Two-sided bounds on the four lowest S levels of charges −1, −2, +3 with masses 6, 1, ∞

Particles 1, 2 and 3 have charges −1, −2, +3 and masses 6, 1, ∞, and move in continuous space. With ħ = 1,
H = p₁²/12 + p₂²/2 − 3/r₁ − 6/r₂ + 2/r₁₂,
where r₁ and r₂ are measured from particle 3.
The S sector has L = 0 and even parity. Its continuum starts at E∞ = −27, the 1s energy of the pair (1, 3). Enclose its lowest levels E₁ ≤ E₂ ≤ E₃ ≤ E₄, relative to the binding energies Bₖ = E∞ − Eₖ.

Bounds and the final ranges are rounded outwards (lower ends down, upper ends up). Gaps, shortfalls and percentages in the text come from the printed numbers, unless stated otherwise.

Dropping the repulsion. Removing the positive term 2/r₁₂ lowers every level and leaves the hydrogenic energies −27/n₁² − 18/n₂², of which those with both particles above 1s lie in the continuum. So E₁ ≥ −45.000 (1s1s), E₂ ≥ −31.500 (1s2s), E₃ ≥ −29.000 (1s3s), E₄ ≥ −28.125 (1s4s) and E₅ ≥ −27.720 (1s5s). Particle 1's orbital is named first. The radial functions begin 1s ∝ exp(−18r₁), 1s ∝ exp(−6r₂), 2s ∝ (1 − 3r₂) exp(−3r₂), 3s ∝ (1 − 4r₂ + (8/3)r₂²) exp(−2r₂) and 4s ∝ (1 − 4.5r₂ + 4.5r₂² − 1.125r₂³) exp(−1.5r₂).

Bazley's projection. Part of the repulsion can be put back: summed over the lowest j of these states, Cauchy–Schwarz gives 1/r₁₂ ≥ Σ |m⟩(D⁻¹)ₘₙ⟨n| with Dₘₙ = ⟨m|r₁₂|n⟩. For 1s1s, 1s2s, 1s3s and 1s4s,
D ≈ [0.267, −0.0898, −0.0389, −0.0235; −0.0898, 1.00, −0.307, −0.130; −0.0389, −0.307, 2.25, −0.633; −0.0235, −0.130, −0.633, 4.00],
2D⁻¹ ≈ [7.81, 0.801, 0.277, 0.116; 0.801, 2.20, 0.351, 0.132; 0.277, 0.351, 0.989, 0.170; 0.116, 0.132, 0.170, 0.532],
whose diagonal keeps 73%, 77%, 77% and 73% of their mean repulsions 10.7, 2.84, 1.29 and 0.730. Adding such a matrix, unrounded, to the j energies and diagonalizing gives the bounds below, for some of the j tried. States left out keep their energies, and are named in brackets where they set a bound.
j | up to | E₁ ≥ | E₂ ≥ | E₃ ≥ | E₄ ≥ | E₅ ≥
1 | 1s1s | −37.508 | −31.500 (1s2s) | −29.000 (1s3s) | −28.125 (1s4s) | −27.720 (1s5s)
2 | 1s2s | −37.336 | −29.387 | −29.000 (1s3s) | −28.125 (1s4s) | −27.720 (1s5s)
3 | 1s3s | −37.293 | −29.356 | −28.125 (1s4s) | −27.978 | −27.720 (1s5s)
4 | 1s4s | −37.276 | −29.344 | −28.001 | −27.720 (1s5s) | −27.500 (1s6s)
5 | 1s5s | −37.268 | −29.339 | −27.999 | −27.548 | −27.500 (1s6s)
6 | 1s6s | −37.263 | −29.336 | −27.998 | −27.547 | −27.368 (1s7s)
7 | 1s7s | −37.260 | −29.334 | −27.997 | −27.547 | −27.344
16 | 1s16s | −37.252 | −29.330 | −27.995 | −27.546 | −27.344

Temple and Lehmann. Take the bound on E₅ as ρ = −27.344. No level lies between E₄ and ρ, so (H − E₄)(H + 27.344) ≥ 0. Any ψ with ⟨H⟩ < −27.344 and variance σ² then gives E₄ ≥ ⟨H⟩ − σ²/(−27.344 − ⟨H⟩). Temple's bound uses the fourth Rayleigh–Ritz function, and Lehmann's the function that maximizes the right-hand side, among
ψ = P(Ω) exp(−18r₁ − r₂) + P(Ω − 2) exp(−18r₁ − 4.2r₂) + P(Ω − 1) exp(−21r₁ − 21r₂),
where each P(n) is any polynomial of degree n in r₁, r₂, r₁₂ (absent for n < 0). For φ = exp(−18r₁ − r₂), with θᵢ the angle at particle i,
Hφ/φ ≈ −27.5 − 5/r₂ + 2/r₁₂,
[H, r₁₂]φ/φ ≈ −7/(6r₁₂) + 3 cos θ₁ + cos θ₂,
so a factor 1 + (12/7)r₁₂ cancels φ's pole at r₁₂ = 0. The table gives the Ritz upper bound, that function's variance, the two lower bounds, and the gap from Lehmann to Ritz.
Ω | terms | Ritz | σ² | Temple | Lehmann | gap/B₄ | seconds
1 | 5 | 5.60 | 2600 | – | – | – | 0.01
2 | 15 | −26.98 | 98.9 | – | – | – | 0.02
3 | 34 | −27.509 | 0.0809 | −28.00 | −27.576 | 0.13 | 0.06
4 | 65 | −27.5098 | 0.00928 | −27.566 | −27.5197 | 0.019 | 0.2
5 | 111 | −27.5098 | 8.14e-4 | −27.5148 | −27.5110 | 0.0024 | 0.5
6 | 175 | −27.50985 | 7.38e-5 | −27.51030 | −27.50998 | 2.5e-4 | 2
7 | 260 | −27.509852 | 1.05e-5 | −27.509916 | −27.509879 | 5.3e-5 | 4
Up to Ω = 2 the Ritz value exceeds −27.344, so no lower bound is given. Interval arithmetic certifies −27.509879 ≤ E₄ ≤ −27.509852, and the upper bound gives the scale B₄ ≈ 0.5099.

A certificate of 11 terms:
ψ = (1 − 2.2r₂ − 0.17r₁₂ + 1.4r₂² + 0.13r₂r₁₂ − 0.25r₂³ − 0.011r₂r₁₂²) exp(−18r₁ − r₂) + (−0.51 − 1.8r₂ + 0.75r₁₂) exp(−18r₁ − 4.2r₂) + (0.21r₁₂) exp(−21r₁ − 21r₂)
has ⟨H⟩ ≈ −27.516 and σ² ≈ 0.0185. Subtracting 0.0185/0.172 gives E₄ ≥ −27.63, which is 0.24 B₄ short of the upper bound. Refitting without each term in turn, with unrounded coefficients, multiplies the shortfall by 2.0, 2.8, 1.3, 3.4, 1.2, 4.1, 1.1, 1.2, 1.8, 1.7, 1.1. With so few terms the bound is still weaker than Bazley's −27.546.

What mattered for E₄. With the space at Ω = 5 restricted in one way at a time, the unrounded bounds lie this far from the unrounded Ritz value at Ω = 7, in units of B₄:
restriction | terms | Ritz above | Lehmann below
full space | 111 | 3.2e-6 | 0.0021
without exp(−18r₁ − 4.2r₂) | 91 | 1.7e-4 | 0.032
without exp(−21r₁ − 21r₂) | 76 | 1.7e-5 | 0.018
no r₁₂ in P | 46 | 0.0020 | 0.078
even powers of r₁₂ in P | 69 | 2.0e-4 | 0.075
P linear in r₁₂ | 77 | 1.7e-5 | 0.031
P quadratic in r₁₂ | 96 | 3.5e-6 | 0.0034
exact cusps for each exponential | 68 | 1.2e-4 | 0.027

Level 3. The lower bound on E₄, rounded down, now serves as ρ = −27.51, with
ψ = P(Ω) exp(−18r₁ − 1.7r₂) + P(Ω − 2) exp(−18r₁ − 5.5r₂) + P(Ω − 1) exp(−21r₁ − 21r₂). Its first term has Hφ/φ ≈ −28.445 − 4.3/r₂ + 2/r₁₂.
Ω | terms | Ritz | σ² | Temple | Lehmann | gap/B₃ | seconds
1 | 5 | −0.87 | 694 | – | – | – | 0.01
2 | 15 | −27.837 | 5.28 | −44 | −28.9 | 1.2 | 0.03
3 | 34 | −27.909 | 0.336 | −28.76 | −27.969 | 0.066 | 0.08
4 | 65 | −27.9123 | 0.0161 | −27.953 | −27.9173 | 0.0055 | 0.2
5 | 111 | −27.91237 | 9.25e-4 | −27.9147 | −27.91289 | 5.7e-4 | 0.6
6 | 175 | −27.912378 | 7.18e-5 | −27.91256 | −27.912453 | 8.2e-5 | 2
7 | 260 | −27.9123789 | 1.74e-5 | −27.912423 | −27.912400 | 2.3e-5 | 4
Up to Ω = 1 the Ritz value exceeds −27.51, so no lower bound is given. So −27.912400 ≤ E₃ ≤ −27.9123789, and the upper bound gives the scale B₃ ≈ 0.9124.

A certificate of 10 terms:
ψ = (r₁₂ + 5.8r₂² − 0.59r₂r₁₂ − 3.4r₂³) exp(−18r₁ − 1.7r₂) + (−3.5 − 6.1r₁₂) exp(−18r₁ − 5.5r₂) + (−0.21 − 25r₁² − 34r₂r₁₂ + 12r₁₂²) exp(−21r₁ − 21r₂)
has ⟨H⟩ ≈ −27.907 and σ² ≈ 0.0429. Subtracting 0.0429/0.397 gives E₃ ≥ −28.02, which is 0.12 B₃ short of the upper bound. Refitted without each term in turn, the shortfall grows by factors of 1.4, 9.7, 1.2, 12, 6.7, 3.6, 1.6, 1.5, 1.3, 1.2. With so few terms the bound is still weaker than Bazley's −27.995.

Where the slack in E₃ is. By quadrature, each range of the larger distance holds these shares of the Ritz function's probability and variance:
max(r₁, r₂) | probability at Ω = 5 | σ² at Ω = 2 | σ² at Ω = 5
below 0.03 | < 0.1% | 26.3% | 8.4%
0.03 to 0.3 | 1.2% | 68.7% | 53.7%
0.3 to 3 | 35.9% | 4.6% | 37.3%
3 to 8 | 62.9% | 0.4% | 0.6%
above 8 | < 0.1% | < 0.1% | < 0.1%

Level 2. The lower bound on E₃, rounded down, now serves as ρ = −27.92, with
ψ = P(Ω) exp(−18r₁ − 3.4r₂) + P(Ω − 1) exp(−21r₁ − 21r₂). Its first term has Hφ/φ ≈ −32.78 − 2.6/r₂ + 2/r₁₂.
Ω | terms | Ritz | σ² | Temple | Lehmann | gap/B₂ | seconds
1 | 5 | −27.6 | 124 | – | – | – | 0.01
2 | 14 | −28.908 | 19.8 | −49 | −30.1 | 0.57 | 0.02
3 | 30 | −29.058 | 3.93 | −32.6 | −29.137 | 0.038 | 0.06
4 | 55 | −29.0778 | 0.591 | −29.59 | −29.0865 | 0.0042 | 0.2
5 | 91 | −29.08011 | 0.0654 | −29.137 | −29.08093 | 3.9e-4 | 0.5
6 | 140 | −29.08032 | 0.00714 | −29.0865 | −29.08044 | 5.8e-5 | 1
7 | 204 | −29.080338 | 5.80e-4 | −29.08084 | −29.080363 | 1.2e-5 | 3
8 | 285 | −29.0803395 | 6.75e-5 | −29.080398 | −29.0803489 | 4.5e-6 | 6
Up to Ω = 1 the Ritz value exceeds −27.92, so no lower bound is given. At Ω = 2, by the unrounded values, Lehmann gives up about 0.061 in ⟨H⟩ to cut σ² from 19.8 to 1.13. So −29.0803489 ≤ E₂ ≤ −29.0803395, and the upper bound gives the scale B₂ ≈ 2.080.

A certificate of 9 terms:
ψ = (1 − 2.6r₂ + 1.2r₁₂ + 1.6r₂² − 1.7r₁₂² − 4.3r₂³ + 0.59r₁₂³) exp(−18r₁ − 3.4r₂) + (−0.012 + 0.45r₁₂) exp(−21r₁ − 21r₂)
has ⟨H⟩ ≈ −29.031 and σ² ≈ 0.325. Subtracting 0.325/1.111 gives E₂ ≥ −29.33, which is 0.12 B₂ short of the upper bound. Refitted without each term in turn, the shortfall grows by factors of 12, 7.0, 5.7, 1.3, 2.3, 6.3, 1.3, 1.0, 1.3.

Lehmann's bound on E₂ at Ω = 5, with other proved values of ρ, each rounded down, and its shortfall from the upper bound −29.0803395:
level that ρ bounds, and how | ρ | E₂ ≥ | shortfall/B₂
E₃, no repulsion | −29 | −29.099 | 0.0090
E₃, Bazley, j = 16 | −28 | −29.08107 | 3.5e-4
E₃, as above | −27.92 | −29.08093 | 2.8e-4

Level 1. The lower bound on E₂, rounded down, now serves as ρ = −29.09, with
ψ = P(Ω) exp(−18r₁ − 8.1r₂) + P(Ω − 1) exp(−18r₁ − 6r₂) + P(Ω − 1) exp(−30r₁ − 30r₂). Its first term has Hφ/φ ≈ −59.805 + 2.1/r₂ + 2/r₁₂.
Ω | terms | Ritz | σ² | Temple | Lehmann | gap/B₁ | seconds
0 | 1 | −29.2313 | 609 | −4340 | −4340 | 500 | 0.01
1 | 6 | −35.6300 | 12.5 | −37.6 | −36.13 | 0.058 | 0.01
2 | 18 | −35.6816 | 0.682 | −35.79 | −35.717 | 0.0041 | 0.04
3 | 40 | −35.68295 | 0.0360 | −35.6885 | −35.6861 | 3.6e-4 | 0.1
4 | 75 | −35.682994 | 0.00566 | −35.68386 | −35.68352 | 6.1e-5 | 0.4
5 | 126 | −35.682999 | 0.00155 | −35.68324 | −35.68311 | 1.3e-5 | 1
6 | 196 | −35.683000 | 3.47e-4 | −35.683053 | −35.683021 | 2.4e-6 | 3
7 | 288 | −35.68300017 | 5.60e-5 | −35.6830087 | −35.6830045 | 5.0e-7 | 6
At Ω = 1, by the unrounded values, Lehmann gives up about 0.061 in ⟨H⟩ to cut σ² from 12.5 to 3.58. So −35.6830045 ≤ E₁ ≤ −35.68300017, and the upper bound gives the scale B₁ ≈ 8.683.

A certificate of 8 terms:
ψ = (r₁ + 10r₁² − 4.9r₁₂² + 12r₁r₂r₁₂) exp(−18r₁ − 8.1r₂) + (2.1 − 1.2r₁ + 3.5r₁₂ + 5.9r₂²) exp(−18r₁ − 6r₂)
has ⟨H⟩ ≈ −35.6770 and σ² ≈ 0.450. Subtracting 0.450/6.587 gives E₁ ≥ −35.746, which is 0.0073 B₁ short of the upper bound. Refitted without each term in turn, the shortfall grows by factors of 1.1, 1.5, 3.1, 1.2, 210, 1.2, 37, 8.0.

Uncertified moments of three trial functions for E₁, where a cusp is the mean logarithmic slope of ψ at contact:
function | Ritz, Ω = 1 | Lehmann, Ω = 1 | Ritz, Ω = 7
⟨r₁⟩ | 0.08532 | 0.08463 | 0.08609
⟨r₂⟩ | 0.3312 | 0.3106 | 0.3469
⟨r₁₂⟩ | 0.3478 | 0.3278 | 0.3643
⟨1/r₁₂⟩ | 4.045 | 4.261 | 3.953
cusp in r₁ (Kato's value: −18) | −17.77 | −17.96 | −18.00
cusp in r₂ (Kato's value: −6) | −5.621 | −6.199 | −6.001
cusp in r₁₂ (Kato's value: 12/7) | 1.37 | 1.36 | 1.71

Bazley's slack. At j = 16, with an eigenvector of about 0.994 1s1s − 0.10 1s2s − 0.029 1s3s − 0.014 1s4s + …, the bound E₁ ≥ −37.252 falls short of the best upper bound by 0.18 B₁. By the unrounded bounds, adding the single state 2s2s recovers 0.014% of the shortfall, 2p2p 0.48%, 2s3s 0.0017%, 2p3p 0.055%, 3s2s 0.0021% and 3p2p 0.072%. These gains needn't add, and these states together recover 0.78%.

What follows. Far out, particle 2 feels −4/r, so B = 8/ν² defines an effective quantum number ν. The last 3 columns show how far each lower bound falls short of the best upper one, divided by that level's scale.
k | Bₖ | ν | no repulsion | Bazley | Lehmann
1 | 8.68300017 to 8.68300450 | 0.959 to 0.960 | 1.1 | 0.18 | 5.0e-7
2 | 2.0803395 to 2.0803489 | 1.960 to 1.962 | 1.2 | 0.12 | 4.5e-6
3 | 0.9123789 to 0.9124000 | 2.961 to 2.962 | 1.2 | 0.091 | 2.3e-5
4 | 0.509852 to 0.509879 | 3.961 to 3.962 | 1.2 | 0.071 | 5.3e-5